Anticommutation bounds for the Ising–Dzyaloshinskii–Moriya model on an 8-site fragment of the body-centred cubic lattice

With Pauli matrices X, Y, Z on 8 sites, H is the sum of
3ZᵢZⱼ + XᵢYⱼ − YᵢXⱼ on i–j = 1–4, 1–5, 2–4, 2–5, 3–5, 4–6, 4–7, 4–8, 5–7, 5–8
Bound its lowest eigenvalue E₀.

Bounds, including those on the stars' eigenvalues, are rounded outwards (lower ones down, upper ones up). Percentages come from the printed bounds.

The 30 terms alone give E₀ ≥ −10×3 − 20×1 = −50. If strings P anticommute in pairs, (Σ cP)² = Σ c². Split H into such groups, and add up their minima:
  3Z₁Z₄ + X₄Y₇ − Y₄X₈ ≥ −√11
  X₁Y₄ − Y₂X₄ + 3Z₄Z₈ ≥ −√11
  −Y₁X₄ + X₂Y₄ + 3Z₄Z₆ ≥ −√11
  3Z₁Z₅ + X₂Y₅ + X₅Y₇ ≥ −√11
  X₁Y₅ + 3Z₂Z₅ − Y₃X₅ ≥ −√11
  −Y₁X₅ + X₃Y₅ + 3Z₅Z₈ ≥ −√11
  3Z₂Z₄ + X₄Y₆ − Y₄X₇ ≥ −√11
  −Y₂X₅ + 3Z₅Z₇ − Y₅X₈ ≥ −√11
  3Z₃Z₅ − Y₅X₇ + X₅Y₈ ≥ −√11
  −Y₄X₆ + 3Z₄Z₇ + X₄Y₈ ≥ −√11
So E₀ ≥ −10×√11 ≥ −33.167.

Or split H into stars, each with half of each of one site's bonds. Their lowest eigenvalues are at least −3.562 for {1,2,7,8}, −2.5 for {3,6} and −7.904 for {4,5}, so E₀ ≥ −35.056.

From above, take a stabilizer state with Z₁Z₄ = Z₁Z₅ = Z₂Z₄ = Z₃Z₅ = Z₄Z₆ = Z₄Z₇ = Z₄Z₈ = −1. Then Z₂Z₅ = Z₁Z₄·Z₁Z₅·Z₂Z₄ = −1, Z₅Z₇ = Z₁Z₄·Z₁Z₅·Z₄Z₇ = −1 and Z₅Z₈ = Z₁Z₄·Z₁Z₅·Z₄Z₈ = −1. The other 20 terms average 0, as each anticommutes with one of these (X₁Y₄ with Z₁Z₅, Y₁X₄ with Z₁Z₅, X₁Y₅ with Z₁Z₄, Y₁X₅ with Z₁Z₄, X₂Y₄ with Z₁Z₄, Y₂X₄ with Z₁Z₄, X₂Y₅ with Z₁Z₅, Y₂X₅ with Z₁Z₅, …). So E₀ ≤ −10×3 = −30.

Diagonalization certifies −31.39582 ≤ E₀ ≤ −31.39581. Relative to that upper bound, the groups are 5.6% off, the stars 12% and the stabilizer state 4.4%. A moment bound minimizes ⟨H⟩ requiring only ⟨O†O⟩ ≥ 0, for O in the span of 1 and:
  the 24 single Paulis (51 moments after symmetry): no gain over −50
  the 30 terms, knowing only which anticommute (Lovász): E₀ ≥ −33.167, 5.6% off
  the terms, with their true products (120 moments): E₀ ≥ −31.712, 1.0% off
  + all strings on a site or bond (207 moments, 0.1 s): E₀ ≥ −31.495, 0.32% off
  + products of touching terms (993 moments, 4 s): E₀ ≥ −31.3959, <0.001% off
  + products of any two terms (1539 moments, 23 s): E₀ ≥ −31.3959, <0.001% off

Uncertified means of each type of term:
term | Lovász | last relaxation | a ground state
ZZ | −0.905 | −0.954 | −0.954
XY | −0.301 | −0.139 | −0.139
YX | 0.301 | 0.139 | 0.139